Young-diagram inequalities for an SU(4) strip with four sites, two triangles and one pendant site per cell

For each n ∈ ℤ, the sites aₙ, bₙ, cₙ and dₙ have four states (colours), P swaps two sites, and

H = Σₙ [P(aₙ, bₙ) + P(bₙ, aₙ₊₁) + P(aₙ, cₙ) + P(cₙ, aₙ₊₁) + P(bₙ, cₙ) + P(cₙ, dₙ)].

Bound the ground-state energy per cell, e, in exact rationals.

Bounds and percentage ranges are rounded outwards (lower ends down, upper ends up), but values after ≈ are rounded to the nearest. The gap and percentages come from the printed bounds.

Averaged over n, let x = ⟨P(aₙ, bₙ) + P(bₙ, aₙ₊₁)⟩/2, y = ⟨P(aₙ, cₙ) + P(cₙ, aₙ₊₁)⟩/2, z = ⟨P(bₙ, cₙ)⟩ and u = ⟨P(cₙ, dₙ)⟩, so that e = 2x + 2y + z + u. A block here is two groups of sites, with one coupling inside each and one between them. The sum P(A) of all swaps in a group equals Σ(column − row) over the boxes of its Young diagram, which has at most four rows and is written by row lengths. The swaps across are P(A; B) = P(A ∪ B) − P(A) − P(B), and α⊗β → γ gives the diagrams of A, B and A ∪ B. A block's lowest level, averaged over its images under the lattice's symmetries, is a linear inequality on the means, and a linear program combines these.

Single bonds give x ≥ −1, y ≥ −1, z ≥ −1 and u ≥ −1, so e ≥ −2 − 2 − 1 − 1 = −6. Such blocks of three or four gain nothing in x, y, z and u alone.

Blocks of up to five sites:
- P(b₁, c₁, b₂, c₂; a₂) is least for [211]⊗[1] → [2111], at −5 + 2 = −3, so x + y ≥ −3/2 (the last optimum had −2).
- 2P(a₁, c₁; b₁) − P(a₁, c₁) is least for [11]⊗[1] → [111], at 2(−3 + 1) − (−1) = −3, tied with [2]⊗[1] → [21], so 2x − y + 2z ≥ −3.
- P(a₁, b₁, d₁, a₂; c₁) is least for [211]⊗[1] → [2111], at −5 + 2 = −3, so 2y + z + u ≥ −3 (was −4).
Then e = (10/7)(x + y) + (2/7)(2x − y + 2z) + (3/7)(2y + z + u) + (4/7)u ≥ −15/7 − 6/7 − 9/7 − 4/7 = −34/7 ≈ −4.8571. An optimal point is x = −13/14, y = −4/7, z = −6/7, u = −1. Such blocks of six gain nothing in x, y, z and u alone.

Bring in the uncoupled p = ⟨P(aₙ, aₙ₊₁)⟩, which must cancel in the end:
- 3P(a₁, c₁, a₂; b₁) − P(a₁, c₁, a₂) is least for [111]⊗[1] → [1111], at 3(−6 + 3) − (−3) = −6, tied with [21]⊗[1] → [211] and [3]⊗[1] → [31], so 6x − 2y + 3z − p ≥ −6.
- P(a₁, b₁, c₁, b₂, c₂; a₂) is least for [221]⊗[1] → [2211], at −5 + 2 = −3, tied with [311]⊗[1] → [3111], so 2x + 2y + p ≥ −3.
- 2P(a₁, a₂; b₁) − P(a₁, a₂) is least for [11]⊗[1] → [111], at 2(−3 + 1) − (−1) = −3, tied with [2]⊗[1] → [21], so 4x − p ≥ −3.
Then e = (1/13)(6x − 2y + 3z − p) + (4/13)(2x + 2y + p) + (3/13)(4x − p) + (10/13)(2y + z + u) + (3/13)u ≥ −6/13 − 12/13 − 9/13 − 30/13 − 3/13 = −60/13 ≈ −4.6154. An optimal point is x = −21/26, y = −15/26, z = −11/13, u = −1, p = −3/13.

Bring in the uncoupled q = ⟨P(bₙ, dₙ)⟩, which must cancel in the end:
- 2P(a₁, d₁, a₂; b₁, c₁) − P(b₁, c₁) is least for [111]⊗[2] → [2111], at 2(−5 + 3 − 1) − 1 = −7, tied with [21]⊗[11] → [2111] and [21]⊗[2] → [221], so 4x + 4y − z + 2u + 2q ≥ −7.
- 2P(b₁, d₁; c₁) − P(b₁, d₁) is least for [11]⊗[1] → [111], at 2(−3 + 1) − (−1) = −3, tied with [2]⊗[1] → [21], so 2z + 2u − q ≥ −3.
Then e = (1/18)(4x + 4y − z + 2u + 2q) + (1/18)(6x − 2y + 3z − p) + (5/18)(2x + 2y + p) + (2/9)(4x − p) + (2/3)(2y + z + u) + (1/9)(2z + 2u − q) ≥ −7/18 − 1/3 − 5/6 − 2/3 − 2 − 1/3 = −41/9 ≈ −4.5556. An optimal point is x = −7/9, y = −2/3, z = −25/27, u = −20/27, p = −1/9, q = −1/3.

All two-group blocks of up to six among seven consecutive sites (ordered a₁, b₁, c₁, d₁, a₂, …), with 17 unknowns, give e ≥ −4.4874 from 12 inequalities, a separate certificate that is not printed. The uncoupled p and q were picked with hindsight, by trying subsets of the means in this program's certificate.

From above, take products of antisymmetrized blocks. A swap is −1 inside one, and between blocks its mean is the chance of equal colours. Periods of 1, 2 and 3 cells were searched.
- Single sites, repeated every cell: give colour 1 to a₁, d₁, colour 2 to b₁ and colour 3 to c₁. Then x = 0, y = 0, z = 0 and u = 0, so e ≤ 0.
- Pairs, repeated every cell: antisymmetrize a₁b₁ in colours {1, 2} and c₁d₁ in colours {3, 4}. Then x = (−1 + 1/2)/2 = −1/4, y = 0, z = 0 and u = −1, so e ≤ −3/2 = −1.5.
- Up to four sites, repeated every cell: antisymmetrize a₁b₁c₁d₁ in a singlet. Then x = (−1 + 1/4)/2 = −3/8, y = (−1 + 1/4)/2 = −3/8, z = −1 and u = −1, so e ≤ −7/2 = −3.5.

Numerically, weighted clusters of 8 sites certify e ≥ −4.204 (0.9 s for the best cluster tried), and a matrix-product state of bond dimension 32 certifies e ≤ −3.895 (8 s). The gap between the rational bounds −4.4874 (from all two-group blocks) and −7/2 is 0.9874, about 18% of the best upper bound's depth below the infinite-temperature energy of 1.5. By the numerical bounds, the rational lower bound's own error is 28 to 60% of that gap.

The matrix-product state has x = −0.555, y = −0.482, z = −0.988, u = −0.832, p = 0.230 and q = −0.734 (uncertified). Its excess over −41/9, which includes its own error, is the sum of each inequality's slack times its multiplier:

inequality | slack | multiplier | product
4x + 4y − z + 2u + 2q ≥ −7 | 0.708 | 1/18 | 0.039
6x − 2y + 3z − p ≥ −6 | 0.440 | 1/18 | 0.024
2x + 2y + p ≥ −3 | 1.156 | 5/18 | 0.321
4x − p ≥ −3 | 0.550 | 2/9 | 0.122
2y + z + u ≥ −3 | 0.216 | 2/3 | 0.144
2z + 2u − q ≥ −3 | 0.094 | 1/9 | 0.010

These products, from the rounded means, add up to 0.660.

With coupling J on the u bonds, e = 2x + 2y + z + Ju. Leaving out the uncoupled pairs, the inequalities above give:

J | optimal x, y, z, u | e ≥
0 to 3/7 | −5/6, −2/3, −1, −2/3 | −4 − (2/3)J
3/7 to 4 | −13/14, −4/7, −6/7, −1 | −27/7 − J